Power iteration with two-sided bounds for atoms coupled to cavities on a bow tie

The bonds ⟨ij⟩ are 1–2, 1–3, 2–3, 3–4, 3–5, 4–5. N bosonic excitations hop by −Σ t(bᵢ†bⱼ + bⱼ†bᵢ). On sites 1, 2, 4 and 5 a two-level atom holds at most one, at energy δ, and elsewhere a cavity holds any number, at energy 0. Enclose the lowest eigenvalue E₀ for
  (a) N = 5; t = 2 on 1–2, 4–5 and 1 elsewhere; δ = −3
  (b) N = 5; t = 1; δ = −4
  (c) N = 5; t = 1; δ = −6

Bounds are rounded outwards (lower ones down, upper ones up). Percentages come from the rounded numbers as printed.

(a) Use the symmetric wavefunction ψ of the N positions, labelled by the sites' occupations. A hop from a site with n bosons then carries a factor n. No off-diagonal element is positive, so by Perron–Frobenius some ground state is nonnegative and has every symmetry. Up to the site permutations (1 4 2 5) and (1 2), the amplitudes (with their weights) are ψ₁ on 11300 (40), ψ₂ on 11210 (240), ψ₃ on 11111 (120), ψ₄ on 10400 (20), ψ₅ on 10310 (80), ψ₆ on 00500 (1). The weight w counts the configurations that share an amplitude, times N!/Π nᵢ!. H is symmetric for the squared norm Σ wψ², and ⟨H⟩ = Σ wψ(Hψ)/Σ wψ². On the amplitudes, H acts as
  (Hψ)₁ = −6ψ₁ − 6ψ₂ − 2ψ₄
  (Hψ)₂ = −ψ₁ − 11ψ₂ − 2ψ₃ − 2ψ₅
  (Hψ)₃ = −4ψ₂ − 12ψ₃
  (Hψ)₄ = −4ψ₁ − 5ψ₄ − 8ψ₅ − ψ₆
  (Hψ)₅ = −6ψ₂ − 2ψ₄ − 10ψ₅
  (Hψ)₆ = −20ψ₄

For any positive ψ, E₀ lies between the least and the greatest ratio Hψ/ψ (Collatz–Wielandt), taken entry by entry. A well-chosen constant minus H amplifies the ground state, at least for the first few steps. Apply −3 − H repeatedly, removing common factors. Each row gives valid bounds, rounded outwards, with the first entry that sets each, and the best are kept:
ψ | Hψ | least ratio | greatest ratio
(1, 1, 1, 1, 1, 1) | (−14, −16, −16, −18, −18, −20) | −20.0000 (ψ₆) | −14.0000 (ψ₁)
(11, 13, 13, 15, 15, 17) | (−174, −210, −208, −256, −258, −300) | −17.6471 (ψ₆) | −15.8181 (ψ₁)
(141, 171, 169, 211, 213, 249) | (−2294, −2786, −2712, −3572, −3578, −4220) | −16.9478 (ψ₆) | −16.0473 (ψ₃)
The last ψ has ⟨H⟩ = −259368700/15822341 ≤ −16.3925.

Hence −16.9478 ≤ E₀ ≤ −16.3925, a gap of 13% of the trial energy's depth below the best unsymmetrized configuration (at −12). Numerically (uncertified) E₀ ≈ −16.4128, so the lower bound has 96% of the slack.

(b) Now
  (Hψ)₁ = −8ψ₁ − 6ψ₂ − 2ψ₄
  (Hψ)₂ = −ψ₁ − 13ψ₂ − 2ψ₃ − 2ψ₅
  (Hψ)₃ = −4ψ₂ − 16ψ₃
  (Hψ)₄ = −4ψ₁ − 5ψ₄ − 8ψ₅ − ψ₆
  (Hψ)₅ = −6ψ₂ − 2ψ₄ − 10ψ₅
  (Hψ)₆ = −20ψ₄

Apply −10 − H repeatedly:
ψ | Hψ | least ratio | greatest ratio
(1, 1, 1, 1, 1, 1) | (−16, −18, −20, −18, −18, −20) | −20.0000 (ψ₃) | −16.0000 (ψ₁)
(3, 4, 5, 4, 4, 5) | (−56, −73, −96, −69, −72, −80) | −19.2000 (ψ₃) | −16.0000 (ψ₆)
(26, 33, 46, 29, 32, 30) | (−464, −611, −868, −535, −576, −580) | −19.3334 (ψ₆) | −17.8461 (ψ₁)
(204, 281, 408, 245, 256, 280) | (−3808, −5185, −7652, −4369, −4736, −4900) | −18.7550 (ψ₃) | −17.5000 (ψ₆)
The last ψ has ⟨H⟩ = −875164980/47112740 ≤ −18.5759.

Hence −18.7550 ≤ E₀ ≤ −18.5759, a gap of 7.0% of the trial energy's depth below the best unsymmetrized configuration (at −16). Numerically E₀ ≈ −18.5830, so the lower bound has 96% of the slack.

(c) Now
  (Hψ)₁ = −12ψ₁ − 6ψ₂ − 2ψ₄
  (Hψ)₂ = −ψ₁ − 19ψ₂ − 2ψ₃ − 2ψ₅
  (Hψ)₃ = −4ψ₂ − 24ψ₃
  (Hψ)₄ = −4ψ₁ − 7ψ₄ − 8ψ₅ − ψ₆
  (Hψ)₅ = −6ψ₂ − 2ψ₄ − 14ψ₅
  (Hψ)₆ = −20ψ₄

Apply −16 − H repeatedly:
ψ | Hψ | least ratio | greatest ratio
(1, 1, 1, 1, 1, 1) | (−20, −24, −28, −20, −22, −20) | −28.0000 (ψ₃) | −20.0000 (ψ₁)
(2, 4, 6, 2, 3, 2) | (−52, −96, −160, −48, −70, −40) | −26.6667 (ψ₃) | −20.0000 (ψ₆)
(10, 16, 32, 8, 11, 4) | (−232, −400, −832, −188, −266, −160) | −40.0000 (ψ₆) | −23.2000 (ψ₁)
(36, 72, 160, 30, 45, 48) | (−924, −1814, −4128, −762, −1122, −600) | −25.8000 (ψ₃) | −12.5000 (ψ₆)
The last ψ has ⟨H⟩ = (−1330560 − 31345920 − 79257600 − 457200 − 4039200 − 28800)/(51840 + 1244160 + 3072000 + 18000 + 162000 + 2304) ≤ −25.5937.

Hence −25.8 ≤ E₀ ≤ −25.5937, a gap of 13% of the trial energy's depth below the best unsymmetrized configuration (at −24). Numerically E₀ ≈ −25.6138, so the lower bound has 90% of the slack.